Partition function of an Ising ferromagnet on a random cubic graph

Spins σ = ±1 on sites a to n have H = −ΣJσσ′ over 21 bonds.
J = 1: ad, ai, be, bj, bm, ci, ck, cl, eh, fm, gk
J = 2: am, gn, ln
J = 3: di, dj, el, fj, fn, gh, hk
Bound ln Z at kT = 5.

Bounds are rounded outwards (lower ones down, upper ones up), and the gaps between them come from the printed numbers.

As a trial state, keep only the tree ad, am, bj, cl, di, dj, el, fj, fn, gh, gn, hk, ln. Correlations multiply along it, with t₁ = tanh(1/5) = 0.1974, t₂ = tanh(2/5) = 0.3799 and t₃ = tanh(3/5) = 0.5370, so the other bonds' J⟨σσ⟩ are: ai via d, t₁t₃; be via jfnl, t₁t₂t₃³; bm via jda, t₁²t₂t₃; ci via lnfjd, t₁t₂t₃⁴; ck via lngh, t₁t₂²t₃²; eh via lng, t₂²t₃²; fm via jda, t₁t₂t₃²; gk via h, t₃². Gibbs–Bogoliubov adds (t₁t₃ + t₃² + t₁²t₂t₃ + t₁t₂t₃² + t₂²t₃² + t₁t₂²t₃² + t₁t₂t₃³ + t₁t₂t₃⁴)/T to 14 ln 2 + 3 ln cosh(1/5) + 3 ln cosh(2/5) + 7 ln cosh(3/5), so ln Z ≥ 11.286. Retuning the tree's correlations gives 11.311, with ad moving most, to 0.34.

If a random tree contains each bond with probability ρ, then H is the mean of tree models with couplings J/ρ, and convexity bounds ln Z from above. With the two trees
ai, am, bj, bm, ci, ck, di, eh, el, fj, fn, gh, hk
ad, be, cl, di, dj, el, fj, fm, fn, gk, gn, hk, ln
equally likely, ln Z ≤ 14 ln 2 + (11/2) ln cosh(2/5) + (3/2) ln cosh(4/5) + 5 ln cosh(3/5) + ln cosh(6/5) ≤ 12.014. Weighting all spanning trees by Π|J| makes ρ = |J| times the effective resistance: it runs from about 0.34 on gk to about 0.82 on fn. The unrounded values give 11.971.

Any n sites can hold Σρ ≤ n − 1, and within that limit the best ρ evens out |J|/ρ. Taking the densest part each time, and then contracting it, gives gh, gk, hk, with Σ|J| = 7 for two tree bonds; then the bonds among d, f, i, j, n, with Σ|J| = 12 for four tree bonds; then el, with Σ|J| = 3 for one tree bond; then the rest, with Σ|J| = 16 for six tree bonds. So ln Z ≤ 14 ln 2 + 2 ln cosh(7/10) + 5 ln cosh(3/5) + 6 ln cosh(8/15) ≤ 11.825, whatever the signs.

Splitting Z by the relative signs of some spins merges them into one, which feels the sum of their fields. Each line bounds one branch's ln Z with its own best ρ, after any constant ΣJσσ′/T among the merged spins.
g = k: field c + 6h + 2n; 1/5 + 13 ln 2 + ln cosh(6/5) + 5 ln cosh(3/5) + 6 ln cosh(8/15) ≤ 11.471
g = −k: field −c + 2n; −1/5 + 13 ln 2 + 5 ln cosh(3/5) + 6 ln cosh(1/2) + ln cosh(1/5) ≤ 10.403
g = k = l: field 2c + 3e + 6h + 4n; 1/5 + 12 ln 2 + ln cosh(6/5) + 2 ln cosh(4/5) + 5 ln cosh(3/5) + 3 ln cosh(8/15) ≤ 10.9515
g = k = −l: field −3e + 6h; 1/5 + 12 ln 2 + ln cosh(6/5) + ln cosh(4/5) + 4 ln cosh(3/5) + 2 ln cosh(1/2) + ln cosh(2/5) + 2 ln cosh(1/5) ≤ 10.4407
g = −k = l: field 3e + 4n; −1/5 + 12 ln 2 + ln cosh(4/5) + 5 ln cosh(3/5) + 3 ln cosh(8/15) + 2 ln cosh(1/5) ≤ 9.7068
g = −k = −l: field −2c − 3e; −1/5 + 12 ln 2 + 5 ln cosh(3/5) + 2 ln cosh(1/2) + 3 ln cosh(2/5) + ln cosh(1/5) ≤ 9.4625
The table sums Z over these branches and those of further splits, giving each its own retuned tree for the lower bound. The spins are picked greedily for the upper bound, in an untimed search. Gaps are relative to ln Z − 14 ln 2, which by enumeration is 1.753.
spins merged | ln Z ≥ | ln Z ≤ | gap | time
gk | 11.324 | 11.767 | 25% | 0.1 s
gkl | 11.374 | 11.700 | 19% | 0.2 s
gklh | 11.377 | 11.641 | 15% | 0.4 s
gklhe | 11.378 | 11.641 | 15% | 0.7 s
gklhef | 11.378 | 11.671 | 17% | 1 s
gklhefb | 11.407 | 11.569 | 9.2% | 2 s
gklhefbn | 11.407 | 11.569 | 9.2% | 3 s

Of two rings of 3 bonds, none is frustrated; of one ring of 4 bonds, none is frustrated. Enumeration gives the levels −38 (×2), −32 (×4), −30 (×8), −28 (×16), … and ln Z = 11.457. Bethe's choice ρ = 1 gives 11.347, which the bounds already show to be too low. At other temperatures, without branching, ln Z is bounded as follows.
T | tree ≥ | exact | reweighted ≤
20 | 9.80 | 9.81 | 9.85
10 | 10.10 | 10.14 | 10.26
5/2 | 16.37 | 16.56 | 17.12
5/4 | 31.11 | 31.12 | 31.23